Saturation field of competing exchange on a 1/4-depleted square lattice, J = (1, −1, 1, 1)

Spins 1/2 sit on an infinite square lattice with 1/4 of its sites removed. Its 2D cell has twelve sites (A1 to A4, B1 to B8), and B5(−1,0) is B5 shifted by (−1,0) cells. Each cell's 20 bonds form four symmetry classes:
class 1, J₁ = 1: A1–B1, A1–B3, A2–B2, A2–B4, A3–B5, A3–B7, A4–B6, A4–B8 (making three-site paths)
class 2, J₂ = −1: B1–B2, B3–B7, B4–B6, B5–B8 (making dimers)
class 3, J₃ = 1: A1–A2, A1–A3, A2–A4, A3–A4 (making squares)
class 4, J₄ = 1: B1–B5(−1,0), B2–B8(−1,0), B3–B4(0,−1), B6–B7(0,1) (making dimers)
H = Σ J Sᵢ·Sⱼ − h Σ Sᶻᵢ counts each bond once, with ħ = 1. Bound h*, the least h at which the fully polarized state is a ground state.

Bounds are rounded outwards (lower ones down, upper ones up). Gaps come from the printed bounds.

Let p₁, p₂, p₃, p₄ average the singlet projector Π = 1/4 − S·S by class, and n average ν = 1/2 − Sᶻ. A cell's energy exceeds the polarized state's by −8p₁ + 4p₂ − 4p₃ − 4p₄ + 12hn. Since 0 ≤ Πᵢⱼ ≤ νᵢ + νⱼ, and the antiferromagnetic couplings sum to 4 at A1 and 2 at B1, h* ≤ 4.

Give a magnon, or one flipped spin, the amplitudes u = 5, −5, −5, 5, −1, 1, −1, 1, 1, −1, 1, −1 on A1, A2, A3, A4, B1, B2, B3, B4, B5, B6, B7, B8 in every cell. A bond's Π is then (Δu)²/2, and by class Σ(Δu)² is 8 × 6² = 288, 4 × 2² = 16, 4 × 10² = 400 and 4 × 2² = 16. So h* ≥ (288 − 16 + 400 + 16)/(2 × 108) = 86/27 > 3.185.

This optimized state lies below the polarized one for h under its entry, by interval arithmetic.
state | h* ≥
one magnon, with Bloch phases (0°, 0°) per cell | 3.186
A search for compact bound states of two, three or four magnons found none that beats one magnon.

Spread the coefficients of −8p₁ + 4p₂ − 4p₃ − 4p₄ + 12hn over a cluster to make an operator W, perhaps with added terms whose weights cancel over equivalent places. If W ≥ 0, then summing its symmetry copies shows that no state lies below the polarized one, so h* ≤ h. Here is one of 12 clusters tried with tuned weights, the best trade-off of bound and simplicity in its size range:
I, a square with two of its six neighbours: A1, A2, B2, B1, B5(−1,0), B8(−1,0)
The table has the best h at which a search by Newton's method certified each, to 0.001, with the number of free weights in brackets.
cluster | sites | equal weights | tuned weights | added pair terms | added three-site terms | gap relative to 3.186 | seconds
I | 6 | 3.359 | 3.187 (2) | 3.187 (4) | 3.187 (8) | 0.031% | 0.6

At h = 3.19, number the sites of I from 1 to 6 and share out these weights evenly:
Π, class 1, total −8: −8 over 1–4, 2–3
Π, class 2, total 4: 7.1 over 3–4; −3.1 over 5–6
Π, class 3, total −4: −4 over 1–2
Π, class 4, total −4: −4 over 3–6, 4–5
ν, A sites, total 12.76: 12.76 over 1, 2
ν, B sites, total 25.52: 15.3 over 3, 4; 10.22 over 5, 6
With 1 to 6 flipped spins, W's lowest levels are 0.0077, 0.96, 7.0, 15, 25, 38. Interval Cholesky factorization proves W ≥ 0.0077 outside the polarized state, where it vanishes, so h* ≤ 3.19. The table's 3.187 comes from a separate certificate at that h, with the weights tuned to seven decimals.

The best upper bound is the table's entry for I with tuned weights, whose certificate isn't printed. So 3.186 ≤ h* ≤ 3.187. The two sides are only 0.001 apart.